12 repelling beads joined by 16 springs

Classical beads a to l move in three dimensions. Each of the springs ab, af, ai, bc, cd, cj, de, dl, ef, fg, gh, gl, hi, ij, jk, kl has the energy r²/2, and each of the 66 pairs of beads adds 1/r, r being their distance. Springs can cross. Enclose the lowest energy E₀.

Bounds are rounded outwards (lower ones down, upper ones up), the best c down, and energies in other dimensions up. Gaps come from the printed bounds.

For any w > 0, 1/r ≥ m(w) − wr²/2 with m = (3/2)w^(1/3), and equality at w = 1/r³. Giving each pair a weight w leaves Σ m(w) plus a quadratic form in the positions, with the matrix Ω = L − L(w), where L is the springs' graph Laplacian and L(w) that of the weights. So Ω ⪰ 0 proves E₀ ≥ Σ m(w).

Equal weights. The degrees are 3, 2, 3, 3, 2, 3, 3, 2, 3, 3, 2, 3, and det(λ − L) = λ(λ − 1)³(λ − 2)²(λ − 3)²(λ − 4)(λ − 5)³. Its lowest nonzero root, 1, must cover the eigenvalue 12w of L(w), so w = 0.08333 (rounded down) and E₀ ≥ 43.24.

Paths. There are 16, 28, 22 pairs at graph distances D = 1, 2, 3. Try w = c/D³. By Cauchy–Schwarz a pair's r² is at most D times the sum of r² along a shortest path, so it loads each spring there by c/D², shared equally among such paths. The loads, divided by c, are
af cd gl ij: 1 + 4/4 + (11/2)/9 = 2.6111
ai cj dl fg: 1 + 4/4 + 4/9 = 2.4444
ab bc de ef gh hi jk kl: 1 + 3/4 + (7/2)/9 = 2.1389
Loads up to 1 keep Ω ⪰ 0, so c ≈ 0.3830. The unrounded c gives m ≈ 1.0893, 0.5447, 0.3631 and E₀ ≥ 40.66. Testing Ω directly allows c = 0.5492, for 45.85.

Free weights. E is convex in the Gram matrix of the beads, so its minimum in 11 dimensions is easy to find, and its unrounded distances give the best w, here rounded down.
pairs | D | r | w | m
ab bc de ef gh hi jk kl | 1 | 1.338 | 0.417 | 1.12065
af cd gl ij | 1 | 1.508 | 0.291 | 0.99401
ai cj dl fg | 1 | 1.416 | 0.352 | 1.05910
ac df gi jl | 2 | 1.995 | 0.125 | 0.75000
ae bd bf ce gk hj hl ik | 2 | 2.435 | 0.0692 | 0.61583
ag aj ci cl dg dj fi fl | 2 | 2.239 | 0.089 | 0.66971
ah bi bj ck dk eg el fh | 2 | 2.184 | 0.0959 | 0.68659
ad cf gj il | 3 | 2.501 | 0.0639 | 0.59969
ak bg bl ch dh ei ej fk | 3 | 3.201 | 0.0304 | 0.46815
al cg di fj | 3 | 2.832 | 0.044 | 0.52955
be hk | 3 | 2.746 | 0.0483 | 0.54627
bh bk eh ek | 3 | 3.291 | 0.028 | 0.45549
Ω has the diagonal 1.334, 0.671, 1.334, 1.334, 0.671, 1.334, 1.334, 0.671, 1.334, 1.334, 0.671, 1.334, and exact elimination finds only the positive pivots 1.33, 0.416, 0.651, 0.770, 0.341, 0.238, 0.672, 0.194, 0.01, 0.009, 0.009. So E₀ ≥ 47.131. Weights of 14 digits (0.01 s) give 47.155104, and with the best of 150 descents in 3D,
47.155104 ≤ E₀ ≤ 47.155105.

Relative to the upper bound, the gap is 8.3% with equal weights, 14% with paths, 2.8% with the best c and under 0.0001% with free weights. The relaxed optimum spans 3 dimensions (numerically), with Σx² = 10.8, 10.0, 10.0 along its principal axes. The best energies found in 1D (67.5261) and in 2D (51.1450) obey the same bound.